Exactly solvable pieces for the spin-1/2 Heisenberg model on the stacked J₁–J₂ square lattice, J = (1, 1, 1)

Spins 1/2 sit on the infinite stacked J₁–J₂ square lattice (identical layers directly above each other). Its 3D cell has one site (A), and A(1,0,0) is A shifted by (1,0,0) cells. Each cell's five bonds form three symmetry classes:
class 1, J₁ = 1: A–A(1,0,0), A–A(0,1,0) (in a layer, making sheets)
class 2, J₂ = 1: A–A(1,1,0), A–A(1,−1,0) (in a layer, making sheets)
class 3, J₃ = 1: A–A(0,0,1) (between layers, making chains)
H = Σ J Sᵢ·Sⱼ counts each bond once, with ħ = 1. Bound the ground-state energy per site, e.

Decimal bounds are rounded outwards (lower ones down, upper ones up). Gaps and percentages come from the printed numbers.

Let cₖ be the mean of ⟨S·S⟩ over class k. The classes have 2, 2 and 1 bonds per site, so e = 2c₁ + 2c₂ + c₃. An operator inequality on a small piece, averaged over its symmetry copies, constrains c₁, c₂ and c₃ in any state. Minimizing e under such constraints gives a lower bound. A piece's sites are numbered as listed, and a sum of spins shares its letter with its quantum number.

Single bonds allow −3/4 ≤ c₁, c₂, c₃ ≤ 1/4, so e ≥ −15/4, with the optimum c = (−3/4, −3/4, −3/4).

Stars.
(a) On the ten-arm star {A, A(1,0,0), A(−1,0,0), A(0,1,0), A(0,−1,0), A(0,0,1), A(0,0,−1), A(1,1,0), A(1,−1,0), A(−1,1,0), A(−1,−1,0)}, K = S₂+…+S₁₁ and T = S₁+K give S₁·K = (1/2)T(T+1) − (1/2)K(K+1) − 3/8, with minimum −3 at (K, T) = (5, 9/2) (next −5/2 at (4, 7/2), then −2 at (3, 5/2)). Its bonds 1–2, 1–3, 1–4, 1–5 (class 1), 1–8, 1–9, 1–10, 1–11 (class 2) and 1–6, 1–7 (class 3) give 4c₁ + 4c₂ + 2c₃ ≥ −3, which the last optimum's −15/2 violates.
By (a), e = (1/2)(4c₁ + 4c₂ + 2c₃) ≥ −3/2, now at c = (−1/4, −3/8, −1/4).

Simplices.
(b) On the triangle {A, A(1,0,0), A(0,−1,0)}, T = S₁+S₂+S₃ gives S₁·S₂ + S₁·S₃ + S₂·S₃ = (1/2)T(T+1) − 9/8, with minimum −3/4 at T = 1/2 (next 3/4 at 3/2). Its bonds 1–2, 1–3 (class 1) and 2–3 (class 2) give 2c₁ + c₂ ≥ −3/4, which the last optimum's −7/8 violates.
They gain nothing, as c = (−1/4, −1/4, −1/2) has the same energy and satisfies the earlier ones and the one inequality kept for these pieces.

Complete multipartite pieces gain nothing, as c = (−1/4, −1/4, −1/2) still satisfies all 6 inequalities kept for these pieces, which aren't listed here.

Pieces with weighted inner bonds.
(c) On the 7-site piece {A, A(0,0,1), A(0,0,−1), A(1,0,0), A(−1,0,0), A(0,1,0), A(0,−1,0)}, K = S₄+S₅, L = S₆+S₇, M = K+L, N = S₂+S₃+M and T = S₁+N give 2S₁·N + K·L = T(T+1) − N(N+1) + (1/2)M(M+1) − (1/2)L(L+1) − (1/2)K(K+1) − 3/4, with minimum −4 at (K, L, M, N, T) = (1, 1, 0, 1, 1/2) and (1, 1, 1, 2, 3/2) (next −3). Its bonds 1–4, 1–5, 1–6, 1–7 (class 1), 4–6, 4–7, 5–6, 5–7 (class 2) and 1–2, 1–3 (class 3), counted with their weights, give 8c₁ + 4c₂ + 4c₃ ≥ −4, which the last optimum's −5 violates.
(d) On the four-triangle windmill {A, A(1,0,0), A(1,1,0), A(−1,0,0), A(−1,−1,0), A(0,1,0), A(−1,1,0), A(0,−1,0), A(1,−1,0)}, K = S₂+S₃, L = S₄+S₅, M = S₆+S₇, N = S₈+S₉, P = K+L+M+N and T = S₁+P give 2S₁·P + S₈·S₉ + S₆·S₇ + S₄·S₅ + S₂·S₃ = T(T+1) − P(P+1) + (1/2)N(N+1) + (1/2)M(M+1) + (1/2)L(L+1) + (1/2)K(K+1) − 15/4, with minimum −4 at (K, L, M, N, P, T) = (0, 0, 0, 1, 1, 1/2), (0, 0, 1, 1, 2, 3/2), (0, 1, 1, 1, 3, 5/2) and (1, 1, 1, 1, 4, 7/2) (next −3), up to swapping like groups of sites. Its eight class-1 and four class-2 bonds, counted with their weights, give 12c₁ + 8c₂ ≥ −4, which the last optimum's −5 violates.
The new optimum also rests on a piece of an earlier kind.
(e) On the six-arm star {A, A(0,0,1), A(0,0,−1), A(1,1,0), A(1,−1,0), A(−1,1,0), A(−1,−1,0)}, K = S₂+…+S₇ and T = S₁+K give S₁·K = (1/2)T(T+1) − (1/2)K(K+1) − 3/8, with minimum −2 at (K, T) = (3, 5/2) (next −3/2 at (2, 3/2), then −1 at (1, 1/2)). Its bonds 1–4, 1–5, 1–6, 1–7 (class 2) and 1–2, 1–3 (class 3) give 4c₂ + 2c₃ ≥ −2, which the last optimum's −2 just meets.
By (e), (c) and (d), e = (3/14)(4c₂ + 2c₃) + (1/7)(8c₁ + 4c₂ + 4c₃) + (1/14)(12c₁ + 8c₂) ≥ −3/7 − 4/7 − 2/7 = −9/7, now at c = (−1/7, −2/7, −3/7).

Trial states give upper bounds.
Put A up, reversing with each step along the second or third axis. Then 1 of 2, 2 of 2 and 1 of 1 bonds are antiparallel, so c = (0, −1/4, −1/4) and e ≤ −3/4 = −0.75.
On each antiparallel bond, with i up and j down, now apply exp(−2iθ SˣᵢSʸⱼ), and write s = sin θ, u = cos θ. These gates commute, and a partner of spin S shortens a site's mean spin by u^(2S). Summing 2S over a site's partners gives m = 8. With g = uᵐ⁻¹, a gated bond's ⟨S·S⟩ is multiplied by gᵢgⱼ + s(gᵢ + gⱼ), and any other's by u^(2S) for each partner that its ends don't share:
  c₁ = (1/8)u⁸ − (1/8)u¹⁴ − (1/4)su⁷
  c₂ = −(1/4)u¹⁴ − (1/2)su⁷
  c₃ = −(1/4)u¹⁴ − (1/2)su⁷
At s = 0.15, c ≈ (−0.02710, −0.28244, −0.28244) and e ≤ −0.9015.

Each row keeps the pieces above it, except in the last column. Gaps run from the exact fractions above to the −0.9015 of the gated state, relative to its magnitude.
pieces added | inequalities kept for these pieces (the strongest for each left side) | e ≥ | gap | e ≥ from these and single bonds
single bonds | 6 | −3.7500 | 316% | −3.7500
stars | 21 | −1.5000 | 66% | −1.5000
simplices | 1 | −1.5000 | 66% | −2.2500
complete multipartite pieces | 6 | −1.5000 | 66% | −1.7500
pieces with weighted inner bonds | 78 | −1.2858 | 43% | −1.3375
The last column also rests on:
  4c₁ + 4c₂ ≥ −2, from equal weights on the square pyramid {A, A(1,0,0), A(−1,0,0), A(0,1,0), A(0,−1,0)}
  3c₁ + 2c₂ + 4c₃ ≥ −11/4, from weights 2 (1–2, 1–3, 1–4, 1–5) and 1 (4–5) on the 5-site piece {A, A(0,0,1), A(0,0,−1), A(1,0,0), A(1,1,0)}
  8c₁ + 12c₂ ≥ −5, from weights 2 (1–2, 1–3, 1–4, 1–5, 1–6, 1–7, 1–8, 1–9) and 1 (6–8, 6–9, 7–8, 7–9) on the 9-site piece {A, A(1,1,0), A(1,−1,0), A(−1,1,0), A(−1,−1,0), A(1,0,0), A(−1,0,0), A(0,1,0), A(0,−1,0)}
  for simplices, e = c₂ + c₃ + (2c₁ + c₂) ≥ −3/4 − 3/4 − 3/4 = −9/4
  for complete multipartite pieces, e = c₃ + (1/2)(4c₁ + 4c₂) ≥ −3/4 − 1 = −7/4
  for pieces with weighted inner bonds, e = (1/4)(3c₁ + 2c₂ + 4c₃) + (3/80)(12c₁ + 8c₂) + (1/10)(8c₁ + 12c₂) ≥ −11/16 − 3/20 − 1/2 = −107/80
Of the inequalities kept in all rows together, 98 aren't printed above, as no bound in the table needs them.

So −1.2858 ≤ e ≤ −0.9015. The gated state leaves slack 0.3054 in (e), 1.5237 in (c) and 1.4153 in (d). Multiplied by 3/14, 1/7 and 1/14, that is 17%, 57% and 26% of the gap of 0.3843. With e ≤ −0.9015, single bonds and the lettered inequalities force −0.399 ≤ c₁ ≤ 0.050; −0.574 ≤ c₂ ≤ 0.099; c₃ ≤ 0.148.

Varying J₂ alone also uses:
  8c₁ + 2c₂ + 4c₃ ≥ −7/2, from weights 2 (1–2, 1–3, 1–4, 1–5, 1–6, 1–7) and 1 (4–5, 6–7) on the 7-site piece {A, A(0,0,1), A(0,0,−1), A(1,0,0), A(0,−1,0), A(−1,0,0), A(0,1,0)}
  8c₁ + 12c₂ ≥ −5, as above
The bound is then a broken line:
J₂ | optimal c | e ≥
0 to 1/4 | (−3/8, 1/4, −1/4) | −1 + (1/2)J₂
1/4 to 1/2 | (−1/6, −1/4, −5/12) | −3/4 − (1/2)J₂
1/2 to 5/3 | (−1/7, −2/7, −3/7) | −5/7 − (4/7)J₂
5/3 to 2 | (−1/10, −7/20, −3/10) | −1/2 − (7/10)J₂